Casimir bounds for spins 1 on a hexagonal prism

All 12 sites have spin s = 1. H = Σ J Sᵢ·Sⱼ over 18 bonds:
J = 3 on 1–7, 2–8, 3–9, 4–10, 5–11, 6–12
J = 2 on 1–2, 1–6, 2–3, 3–4, 4–5, 5–6, 7–8, 7–12, 8–9, 9–10, 10–11, 11–12
Bound E₀, the lowest of its 531,441 energies, by splitting H into solvable pieces.

Bounds, including those in the coupled state's steps, are rounded outwards (lower ones down, upper ones up). Gaps, the slack and its shares come from the printed numbers.

If H is a sum of pieces, E₀ is at least the sum of their lowest eigenvalues. S(A) sums the spins on the sites A, so S(A)² = Σ s(s+1) + 2Σ Sᵢ·Sⱼ. Two such spins of sizes a and b, coupled to c (written a ⊗ b → c), have S(A)·S(B) = [c(c+1) − a(a+1) − b(b+1)]/2. Images are under the 24 symmetries generated by (2 6)(3 5)(8 12)(9 11), (1 2 3 4 5 6)(7 8 9 10 11 12) and (1 7)(2 8)(3 9)(4 10)(5 11)(6 12).

Minimizing each bond, E₀ ≥ −12×2×1×(1 + 1) − 6×3×1×(1 + 1) = −84. That would need S₁·S(2,6,7) = −3×2 = −6, below its minimum −4.

A star is a site with some of its neighbours. A linear program shares the couplings among stars:
  S₁·S(2,6,7) ≥ −1×(3 + 1) = −4 [12 images]
  S₁·S₇ ≥ −1×(1 + 1) = −2; likewise S₂·S₈, S₃·S₉, S₄·S₁₀, S₅·S₁₁ and S₆·S₁₂
Pairs in several pieces get their full J: 2×1 = 2 on 1–2; 3×1 = 3 on 1–7 (and pairs equivalent by symmetry). So E₀ ≥ −12×4 − 6×2 = −60. Bicliques such as S(1,8)·S(2,7) gain nothing.

Any state's mean energy bounds E₀ from above. A collinear state with 2, 4, 6, 7, 9, 11 down satisfies every bond and gives −6×3 − 12×2 = −42. In a coupled state Sᵢ acts as gᵢS(A) (projection theorem), with g = 1 at first. Joining A to B adds the energy K times the product S(A)·S(B), where K = Σ J gᵢgⱼ over the bonds between them:
  Align S(3,8,10) to 3: g = 1/3.
  Align S(4,6,11) to 3: g = 1/3.
  S(3,8,10) with S₉, 3 ⊗ 1 → 2: product (6 − 12 − 2)/2 = −4, K = 3×(1/3) + 2×2×(1/3) = 7/3, energy −28/3; g scales by (12 − 4)/6 = 4/3 and −1/3.
  S₁ with S(3,8,9,10), 1 ⊗ 2 → 3: product (12 − 2 − 6)/2 = 2, K = 0, energy 0; g scales by (2 + 2)/12 = 1/3 and 2/3.
  S(4,6,11) with S₅, 3 ⊗ 1 → 2: product (6 − 12 − 2)/2 = −4, K = 2×2×(1/3) + 3×(1/3) = 7/3, energy −28/3; g scales by (12 − 4)/6 = 4/3 and −1/3.
  S(1,3,8,9,10) with S₂, 3 ⊗ 1 → 2: product (6 − 12 − 2)/2 = −4, K = 2×(1/3) + 2×(8/27) + 3×(8/27) = 58/27, energy −232/27; g scales by (12 − 4)/6 = 4/3 and −1/3.
  S(4,5,6,11) with S₇, 2 ⊗ 1 → 3: product (12 − 6 − 2)/2 = 2, K = 0, energy 0; g scales by (6 + 2)/12 = 2/3 and 1/3.
  S(1,2,3,8,9,10) with S(4,5,6,7,11), 2 ⊗ 3 → 1: product (2 − 6 − 12)/2 = −8, K = 2×(8/27)×(4/9) + 3×(1/3)×(4/9) + 2×2×(8/27)×(32/81) + 2×(1/3)×(32/81) + 3×(8/27)×(32/81) = 3916/2187, energy < −14.3246; g scales by (6 − 8)/2 = −1 and 2.
  S(1…11) with S₁₂, 1 ⊗ 1 → 0: product (0 − 2 − 2)/2 = −2, K = 3×(16/27) + 2×(2/3) + 2×(16/27) = 116/27, energy −232/27.
So E₀ ≤ −2×28/3 − 2×232/27 − 14.3246 < −50.176, with S = 0.

method | certified E₀ | relative gap to −54.049
18 bonds | ≥ −84.000 | 55%
+ 48 stars | ≥ −60.000 | 11%
+ 6 bicliques | ≥ −60.000 | 11%
+ mixtures of S(A)², S(B)², S(A)·S(B) on pairs, ≤ 6 connected sites, stars or bicliques (<0.1 s) | ≥ −60.000 | 11%
SDP, ⟨O†O⟩ ≥ 0 for O linear in the spins (7 moments, <0.1 s) | ≥ −84.001 | 55%
SDP, O quadratic (135 moments, 0.1 s) | ≥ −54.485 | 0.81%
collinear | ≤ −42.000 | 22%
coupled | ≤ −50.176 | 7.2%
matrix-product state (80 multiplets kept, S = 0, 0.6 s) | ≤ −54.049 | 0

Uncertified ⟨Sᵢ·Sⱼ⟩, averaged over images, in the matrix-product state (coupled state in brackets): −1.159 (−1.196) on 1–2, −1.457 (−1.193) on 1–7. The last split's slack, −54.049 + 60 = 5.951, divides among its pieces by how far their means in that state (from unrounded correlations) exceed their minima:
piece | mean | minimum | share with images
S₁·S₇ | −1.457 | −2 | 55%
S₁·S(2,6,7) | −3.775 | −4 | 45%